BH₃⁷⁺ as an irregular planar cluster: a two-sided bound from Temple's inequality, with the next level bounded by Sturmians

An electron moves around these fixed nuclei, with positions (x, y, z) in bohr:
  1: charge 5 at (−0.01, 0, 0)
  2: charge 1 at (0.38, −0.02, 0)
  3: charge 1 at (0.04, 0.36, 0)
  4: charge 1 at (0.51, 0.26, 0)
E is the ground-state energy. In atomic units, without the constant repulsion between the nuclei, H = −∇²/2 + V, where V is the sum over the nuclei of −(charge)/(distance from the nucleus). Write Δ for ∇².
A variational calculation with many Gaussians gives E ≈ −19.475 (computed). It guides the search, but the proof does not rely on it. The task is to bound E from both sides, without a basis set. Proved bounds are rounded outwards at each step, and the window comes from the printed bounds.

Let E₁ be the next level among states that are even in z, as the lowest one is. On these states (H − E)(H − E₁) ≥ 0, as no level lies between. For a trial state with mean ⟨H⟩ < E₁ and variance σ² = ⟨H²⟩ − ⟨H⟩², that gives
  ⟨H⟩ − σ²/(E₁ − ⟨H⟩) ≤ E ≤ ⟨H⟩ (Temple's inequality).
E₁ may be replaced by a proved lower bound that is still above ⟨H⟩, but not by a variational estimate, which is too high. So first bound E₁ from below.

Let T = (k² − ∇²)/2. By the Birman–Schwinger principle, H has as many levels below −k²/2 as −kT⁻¹V has eigenvalues above k. For one nucleus of charge Z, that operator's eigenvalues are Z/n, and its eigenfunctions are the Sturmians of shell n, which are hydrogen-like orbitals that all have the exponent k. Keep the shells n ≤ N on each nucleus, and raise its other eigenvalues to Z/(N + 1). In the inner product ⟨f|T|g⟩, that gives
  −kT⁻¹V ≤ C + F,
where the number C is the sum of Z/(N + 1) over the nuclei, and F is the sum of Z(1/n − 1/(N + 1)) times the projection on each shell that is kept. F has finite rank, so its eigenvalues are those of a small matrix of the Sturmians' overlaps. These are polynomials times exponentials, such as (1 + kR) exp(−kR) for two 1s Sturmians a distance R apart. If C plus F's second largest eigenvalue on these states is at most k, then E₁ ≥ −k²/2. Here are the smallest such k, rounded up, as shells are added:
  N | size of the matrix | C | k | F's two largest eigenvalues | −k²/2, rounded down
  1 | 4 | 4.000 | 4.65 | 2.829, 0.645 | −10.9
  2 | 16 | 2.667 | 4.26 | 4.095, 1.585 | −9.1
One more step, not shown, raises the bound by less than 5% of its distance from the computed E, so it is not kept. At k = 4.26, the condition was verified in interval arithmetic, which proves E₁ ≥ −9.1.

Terms that are alike share a coefficient, and are written as sums:
  Σ is over all the nuclei
  Σ_A is over nucleus 1
  Σ_B is over nucleus 2
  Σ_C is over nucleus 3
  Σ_K is over the pair (2, 4), 0.31 apart
  Σ_L is over the pair (1, 3), 0.36 apart
  Σ_M is over the pair (1, 2), 0.39 apart
  Σ_N is over the pair (2, 3), 0.51 apart
  Σ_O is over the pair (3, 4), 0.48 apart
  Σ_T is over the triple (1, 2, 3)
Inside a sum, a, b and d are the electron's distances from the first, second and third nucleus. So |∇a| = 1 and Δa = 2/a, and c = ∇a·∇b is the cosine of the angle between the directions to the two nuclei. Also r² = x² + y² + z².

Now take ψ = P, with P a combination of Slater-like functions, so that Hψ = VP − ΔP/2. The variance is the mean square of Hψ/ψ − ⟨H⟩, the deviation of the local energy. The tables of regions show where that is large, but do not steer the search. Each round scans a fixed list of functions, with exponents and constants sized from the variational calculation, skipping any that are nearly combinations of those in use. Of the candidates that do not raise ⟨H⟩ too far, it keeps the one that gives the least σ². The others shown are sampled afterwards, favouring a low σ² or ⟨H⟩ but leaving out near-ties with the one kept. These rounds are only computed, and the last state is then treated rigorously.

Using the computed E, draw an exponent at random near 0.9√(−2E), and round it. Start with equal orbitals on all the nuclei, P = Σ(exp(−5.9a)).
Then ⟨H⟩ ≈ −14.7 and σ² ≈ 280. Temple's correction is about 280/5.6 ≈ 50.

Round 1. The variance comes from these regions:
  region | probability | share of σ² | mean deviation there
  within 0.1 of nucleus 1 | 2% | 3% | −16
  within 0.1 of nucleus 2 | 3% | 25% | 34
  within 0.1 of nucleus 3 | 2% | 26% | 39
  within 0.1 of nucleus 4 | 3% | 29% | 42
  in between | 86% | 17% | −3
  over 0.5 from every nucleus | 4% | under 0.5% | −4.4
Some of the candidates have these Laplacians:
  f = Σ_A(a exp(−5.9a)), Δf = Σ_A((2/a − 23.6 + 34.81a) exp(−5.9a)).
  f = Σ_M(exp(−4.72a − 1.18b)), Δf = Σ_M((−9.44/a − 2.36/b + 1.3924(17 + 8c)) exp(−4.72a − 1.18b)).
  f = Σ_K(exp(−2.95a − 5.9b)), Δf = Σ_K((−5.9/a − 11.8/b + 8.7025(5 + 4c)) exp(−2.95a − 5.9b)).
With the coefficients that minimize σ² for each of the 90 candidates, the results include:
  function | its coefficient | ⟨H⟩ | σ²
  Σ_T((a + b + d) exp(−2a − 2b − 2d)) | 23 | −16.46 | 69.1
  Σ_A(a exp(−5.9a)) | 8.0 | −16.43 | 177
  Σ_M(exp(−4.72a − 1.18b)) | 51 | −19.24 | 8.65
  Σ_K(exp(−2.95a − 5.9b)) | −1.6 | −15.94 | 234
Keep Σ_M(exp(−4.72a − 1.18b)). Rounded, P = Σ(exp(−5.9a)) + 50 Σ_M(exp(−4.72a − 1.18b)).
Then ⟨H⟩ ≈ −19.24 and σ² ≈ 8.6. Temple's correction is about 8.6/10 ≈ 0.86.

Round 2. The variance comes from these regions:
  region | probability | share of σ² | mean deviation there
  within 0.1 of nucleus 1 | 8% | 20% | −2.0
  within 0.1 of nucleus 2 | 1% | 13% | 8
  within 0.1 of nucleus 3 | 1% | 2% | −6
  within 0.1 of nucleus 4 | under 0.5% | 1% | 2
  in between | 86% | 64% | 0.1
  over 0.5 from every nucleus | 4% | under 0.5% | −0.10
Some of the candidates have these Laplacians:
  f = Σ_M(b exp(−5.9a)), Δf = Σ_M((2/b − 11.8b/a + 34.81b − 11.8c) exp(−5.9a)).
  f = x exp(−10√(0.05 + r²)), Δf = (100r²x/(0.05 + r²) + 10r²x/((0.05 + r²)√(0.05 + r²)) − 50x/√(0.05 + r²)) exp(−10√(0.05 + r²)).
  f = Σ_B(a exp(−5.9a)), Δf = Σ_B((2/a − 23.6 + 34.81a) exp(−5.9a)).
  f = Σ_L(exp(−5.9b)/(1 + a)), Δf = Σ_L((−11.8/(b(1 + a)) + 34.81/(1 + a) − 2/(a(1 + a)²) + 11.8c/(1 + a)² + 2/(1 + a)³) exp(−5.9b)).
  f = z² exp(−10√(0.05 + r²)), Δf = (2 + 100r²z²/(0.05 + r²) + 10r²z²/((0.05 + r²)√(0.05 + r²)) − 70z²/√(0.05 + r²)) exp(−10√(0.05 + r²)).
  f = Σ_M((a − b)² exp(−2.95a − 2.95b)), Δf = Σ_M((4(a − b)/a − 5.9(a − b)²/a − 4(a − b)/b − 5.9(a − b)²/b + 4(1 − c) + 17.405(1 + c)(a − b)²) exp(−2.95a − 2.95b)).
With the coefficients that minimize σ² for each of the 89 candidates, the results include:
  function | its coefficient | ⟨H⟩ | σ²
  Σ_M(b exp(−5.9a)) | 23 | −19.38 | 2.11
  x exp(−10√(0.05 + r²)) | −200 | −19.35 | 5.36
  Σ_B(a exp(−5.9a)) | 5.1 | −19.22 | 8.12
  Σ_L(exp(−5.9b)/(1 + a)) | 2.6 | −19.27 | 8.14
  z² exp(−10√(0.05 + r²)) | no gain (meaning under about 1%)
  Σ_M((a − b)² exp(−2.95a − 2.95b)) | 8.4 | −19.24 | 8.53
Keep Σ_M(b exp(−5.9a)). Rounded, P = Σ(exp(−5.9a)) + 50 Σ_M(exp(−4.72a − 1.18b)) + 23 Σ_M(b exp(−5.9a)).
Then ⟨H⟩ ≈ −19.38 and σ² ≈ 2.2. Temple's correction is about 2.2/10 ≈ 0.22.

Round 3. The variance comes from these regions:
  region | probability | share of σ² | mean deviation there
  within 0.1 of nucleus 1 | 8% | 2% | −0.5
  within 0.1 of nucleus 2 | 1% | 9% | 4
  within 0.1 of nucleus 3 | 1% | 12% | −7
  within 0.1 of nucleus 4 | under 0.5% | 2% | 1
  in between | 85% | 70% | within ±0.05
  over 0.5 from every nucleus | 5% | 5% | 1.4
Some of the candidates have these Laplacians:
  f = Σ_K(ab exp(−5a − 5b)), Δf = Σ_K((2a/b + 2b/a − 10a(2 + c) − 10b(2 + c) + 2c + 50ab(1 + c)) exp(−5a − 5b)).
  f = r² exp(−5.9√(0.05 + r²)), Δf = (6 + 34.81r⁴/(0.05 + r²) + 5.9r⁴/((0.05 + r²)√(0.05 + r²)) − 41.3r²/√(0.05 + r²)) exp(−5.9√(0.05 + r²)).
  f = Σ_L(exp(−5.9a − 2.95b)), Δf = Σ_L((−11.8/a − 5.9/b + 8.7025(5 + 4c)) exp(−5.9a − 2.95b)).
  f = Σ_N(exp(−1.18a − 4.72b)), Δf = Σ_N((−2.36/a − 9.44/b + 1.3924(17 + 8c)) exp(−1.18a − 4.72b)).
With the coefficients that minimize σ² for each of the 88 candidates, the results include:
  function | its coefficient | ⟨H⟩ | σ²
  Σ_K(ab exp(−5a − 5b)) | 45 | −19.391 | 1.84
  r² exp(−5.9√(0.05 + r²)) | −14 | −19.392 | 2.00
  Σ_L(exp(−5.9a − 2.95b)) | 12 | −19.428 | 1.09
  Σ_N(exp(−1.18a − 4.72b)) | 5.8 | −19.409 | 1.49
  Σ_B(a exp(−5.9a)) | 2.7 | −19.382 | 2.02
Keep Σ_L(exp(−5.9a − 2.95b)). Rounded, P = Σ(exp(−5.9a)) + 50 Σ_M(exp(−4.72a − 1.18b)) + 25 Σ_M(b exp(−5.9a)) + 12 Σ_L(exp(−5.9a − 2.95b)).
Then ⟨H⟩ ≈ −19.43 and σ² ≈ 1.1. Temple's correction is about 1.1/10 ≈ 0.11.

Round 4. The variance comes from these regions:
  region | probability | share of σ² | mean deviation there
  within 0.1 of nucleus 1 | 8% | 11% | 0.7
  within 0.1 of nucleus 2 | 1% | 9% | 2.3
  within 0.1 of nucleus 3 | 1% | 2% | −1.9
  within 0.1 of nucleus 4 | under 0.5% | 3% | within ±0.5
  in between | 85% | 67% | −0.1
  over 0.5 from every nucleus | 5% | 8% | 1.2
Some of the candidates have these Laplacians:
  f = Σ_C(exp(−5.9a)/(1 + a)), Δf = Σ_C((−11.8/(a(1 + a)) + 34.81/(1 + a) − 2/(a(1 + a)²) + 11.8/(1 + a)² + 2/(1 + a)³) exp(−5.9a)).
  f = Σ_L((a − b)² exp(−2.95a − 2.95b)), Δf = Σ_L((4(a − b)/a − 5.9(a − b)²/a − 4(a − b)/b − 5.9(a − b)²/b + 4(1 − c) + 17.405(1 + c)(a − b)²) exp(−2.95a − 2.95b)).
  f = Σ_O((a + b) exp(−2.95a − 2.95b)), Δf = Σ_O((2/a − 5.9(a + b)/a + 2/b − 5.9(a + b)/b − 11.8(1 + c) + 17.405(1 + c)(a + b)) exp(−2.95a − 2.95b)).
  f = Σ_N(ab exp(−5a − 5b)), Δf = Σ_N((2a/b + 2b/a − 10a(2 + c) − 10b(2 + c) + 2c + 50ab(1 + c)) exp(−5a − 5b)).
With the coefficients that minimize σ² for each of the 87 candidates, the results include:
  function | its coefficient | ⟨H⟩ | σ²
  Σ_C(exp(−5.9a)/(1 + a)) | 0.70 | −19.427 | 1.02
  Σ_L((a − b)² exp(−2.95a − 2.95b)) | no gain
  Σ_K(ab exp(−5a − 5b)) | 51 | −19.441 | 0.814
  Σ_O((a + b) exp(−2.95a − 2.95b)) | 10 | −19.448 | 0.749
  Σ_L(exp(−5.9b)/(1 + a)) | 1.5 | −19.429 | 0.966
  Σ_N(ab exp(−5a − 5b)) | 110 | −19.458 | 0.608
Keep Σ_N(ab exp(−5a − 5b)). Rounded, P = Σ(exp(−5.9a)) + 35 Σ_M(exp(−4.72a − 1.18b)) + 17 Σ_M(b exp(−5.9a)) + 10 Σ_L(exp(−5.9a − 2.95b)) + 100 Σ_N(ab exp(−5a − 5b)).
Then ⟨H⟩ ≈ −19.456 and σ² ≈ 0.62. Temple's correction is about 0.62/10 ≈ 0.062.

Round 5. The variance comes from these regions:
  region | probability | share of σ² | mean deviation there
  within 0.1 of nucleus 1 | 8% | 7% | within ±0.05
  within 0.1 of nucleus 2 | 1% | 2% | 0.7
  within 0.1 of nucleus 3 | 1% | 11% | −2.4
  within 0.1 of nucleus 4 | under 0.5% | 16% | 4
  in between | 85% | 54% | −0.1
  over 0.5 from every nucleus | 5% | 10% | 1.0
Some of the candidates have these Laplacians:
  f = Σ_N(exp(−2.95a − 5.9b)), Δf = Σ_N((−5.9/a − 11.8/b + 8.7025(5 + 4c)) exp(−2.95a − 5.9b)).
  f = Σ_B(exp(−5.9a)/(1 + a)), Δf = Σ_B((−11.8/(a(1 + a)) + 34.81/(1 + a) − 2/(a(1 + a)²) + 11.8/(1 + a)² + 2/(1 + a)³) exp(−5.9a)).
  f = Σ_L(exp(−5.9a)/(0.3 + b)), Δf = Σ_L((−11.8/(a(0.3 + b)) + 34.81/(0.3 + b) − 2/(b(0.3 + b)²) + 11.8c/(0.3 + b)² + 2/(0.3 + b)³) exp(−5.9a)).
  f = Σ_O(a exp(−5.9b)), Δf = Σ_O((2/a − 11.8a/b + 34.81a − 11.8c) exp(−5.9b)).
  f = Σ_N(exp(−5.9b)/(0.3 + a)), Δf = Σ_N((−11.8/(b(0.3 + a)) + 34.81/(0.3 + a) − 2/(a(0.3 + a)²) + 11.8c/(0.3 + a)² + 2/(0.3 + a)³) exp(−5.9b)).
With the coefficients that minimize σ² for each of the 86 candidates, the results include:
  function | its coefficient | ⟨H⟩ | σ²
  Σ_N(exp(−2.95a − 5.9b)) | 4.5 | −19.461 | 0.381
  Σ_B(exp(−5.9a)/(1 + a)) | no gain
  Σ_L(exp(−5.9a)/(0.3 + b)) | 2.0 | −19.460 | 0.589
  Σ_O(a exp(−5.9b)) | −1.1 | −19.462 | 0.411
  Σ_N(exp(−5.9b)/(0.3 + a)) | 0.83 | −19.461 | 0.405
Keep Σ_N(exp(−2.95a − 5.9b)). Rounded, P = Σ(exp(−5.9a)) + 46 Σ_M(exp(−4.72a − 1.18b)) + 23 Σ_M(b exp(−5.9a)) + 12 Σ_L(exp(−5.9a − 2.95b)) + 150 Σ_N(ab exp(−5a − 5b)) + 5 Σ_N(exp(−2.95a − 5.9b)).
Then ⟨H⟩ ≈ −19.462 and σ² ≈ 0.39. Temple's correction is about 0.39/10 ≈ 0.039.
One more round still finds a gain, but only five rounds were planned, so stop here.

For the last state kept, integration with interval arithmetic on boxes, with separate bounds at the nuclei and far away, gives −19.4648 ≤ ⟨H⟩ ≤ −19.4588 and σ² ≤ 0.391. Temple's correction is at most 0.391/10.3 ≤ 0.0380, which proves −19.5028 ≤ E ≤ −19.4588, a window of 0.044.